Density-matrix conditions for a Möbius ladder with 4 rungs in the Hubbard model

The eight sites have one orbital each, and the 12 bonds are 1–2–…–8, 1–5, 1–8, 2–6, 3–7 and 4–8. The Hamiltonian is H = −t Σ hᵢⱼ + U Σ nᵢ↑nᵢ↓, where hᵢⱼ = Σσ (c†ᵢσ cⱼσ + h.c.) hops along a bond. Here t = 1 and U = 2, so energies are in units of t.

We bound E₀, the lowest energy of this finite lattice model with four electrons and any spin, by minimizing ⟨H⟩ under conditions that every two-electron density matrix obeys. The dual solutions are verified in interval arithmetic.

Bounds are rounded outwards (lower ones down, upper ones up). Gaps, gains and their percentages come from the printed numbers.

The one-electron levels are −3, −1 (twice), −0.414 (twice), 1 and 2.414 (twice), so four free electrons leave an open shell, with two in the two orbitals at −1. The best determinant found, which breaks spin symmetry with |n↑ − n↓| up to 0.28, gives E₀ ≤ −7.2855 and a Lanczos vector of spin 0 over 784 determinants gives E₀ ≤ −7.4312, a correlation energy of 0.1457.

Averaged over spin rotations and the 16 permutations of the sites that preserve H, the one- and two-electron density matrices have 100 distinct entries, which fix ⟨H⟩ and are tied by ⟨Σnᵢ⟩ = 4 and ⟨c†c(Σnᵢ − 4)⟩ = 0. Condition D asks for ⟨A†A⟩ ≥ 0 for every combination A of products cc, which gives blocks of 36 singlet and 28 triplet pairs. Alone, it lets all 6 electron pairs take the ground state of two electrons with the one-body terms divided by 3. That energy is at least −1.8731 for a singlet and −1.3334 for a triplet, so E₀ ≥ 6×(−1.8731) = −11.2386. This puts 3.85 electrons in one orbital.

Q does the same for c†c†, and G for c†c less a constant, with 64 charge and 64 spin operators. T1 and T2 ask for ⟨A†A + AA†⟩ ≥ 0 with A made of ccc or of c†cc, in which three-electron terms cancel; T2 has 512 spin-½ and 224 spin-3/2 operators. Symmetry splits the blocks further.

conditions | largest block | seconds | E₀ ≥ | gap/correlation energy
DQ | 12 | 0.06 | −7.651 | 151%
DG | 16 | 0.1 | −7.4783 | 32%
DQG | 16 | 0.1 | −7.4766 | 31%
DQG + T1 | 42 | 0.4 | −7.4748 | 30%
DQG + T2 terms within a bond | 20 | 0.2 | −7.4766 | 31%
DQG + T2 terms on any two sites | 44 | 0.3 | −7.4764 | 31%
DQG + T1 + T2 | 128 | 3.5 | −7.4454 | 9.7%

The optima found violate the missing conditions by these lowest eigenvalues, for A with a unit vector of coefficients over distinct products of spin orbitals.

optimum | Q (singlet, triplet) | G (charge, spin) | T1 (spin ½, 3/2) | T2 (spin ½, 3/2)
D | −0.94, −0.94 | −0.16, −3.8 | −0.97, −0.97 | −3.8, −3.8
DQ | imposed | −0.093, −0.052 | −0.051, −0.013 | −0.11, −0.080
DG | −0.014, ≥ 0 | imposed | −0.018, ≥ 0 | −0.035, −0.0070
DQG | imposed | imposed | −0.0036, ≥ 0 | −0.015, −0.0074
DQG + T1 | imposed | imposed | imposed | −0.010, −0.0072

A most violated T2 operator at the DQG optimum has 1%, 39% and 60% of its weight on one, two and three sites. Of the 0.0312 that T1 and T2 gain together, T1 alone brings 6% and T2 within bonds 0%. Taking one block out of DQG lowers its unrounded bound by 0.308 for D's singlets, 0.089 for G's spin block, 0.015 for G's charge block, 0.003 for D's triplets and 0.002 for Q's singlets, and by under 0.001 for Q's triplets. Some of the uncertified optimal moments compare with the symmetry-averaged trial state's as follows.

moment | DQ | DQG | all five | trial state
⟨n₁↑n₁↓⟩ | 0.010 | 0.022 | 0.025 | 0.027
⟨h₁₂⟩ | 0.494 | 0.496 | 0.494 | 0.490
⟨h₁₅⟩ | 0.966 | 0.967 | 0.974 | 0.984
⟨S₁·S₂⟩ | −0.049 | −0.069 | −0.072 | −0.075
⟨S₁·S₅⟩ | −0.093 | −0.077 | −0.077 | −0.074
natural occupation 1 | 1.974 | 1.964 | 1.968 | 1.964
natural occupation 2 | 0.966 | 0.977 | 0.983 | 0.994
natural occupation 3 | 0.966 | 0.977 | 0.983 | 0.994
natural occupation 4 | 0.026 | 0.029 | 0.021 | 0.015

As U varies, the first three rungs give these lower bounds.

U | best determinant | trial spin | E₀ ≤ | DQ | DG | DQG | last gap/correlation energy
−4 | −11.162 | 0 | −12.217 | −26.018 | −12.312 | −12.312 | 9.0%
1 | −7.633 | 0 | −7.675 | −7.762 | −7.691 | −7.691 | 38%
2 | −7.2855 | 0 | −7.4312 | −7.651 | −7.4783 | −7.4766 | 31%
4 | −6.661 | 0 | −7.091 | −7.545 | −7.216 | −7.212 | 28%
8 | −5.763 | 0 | −6.719 | −7.465 | −6.973 | −6.965 | 26%
16 | −5.414 | 0 | −6.407 | −7.416 | −6.803 | −6.795 | 39%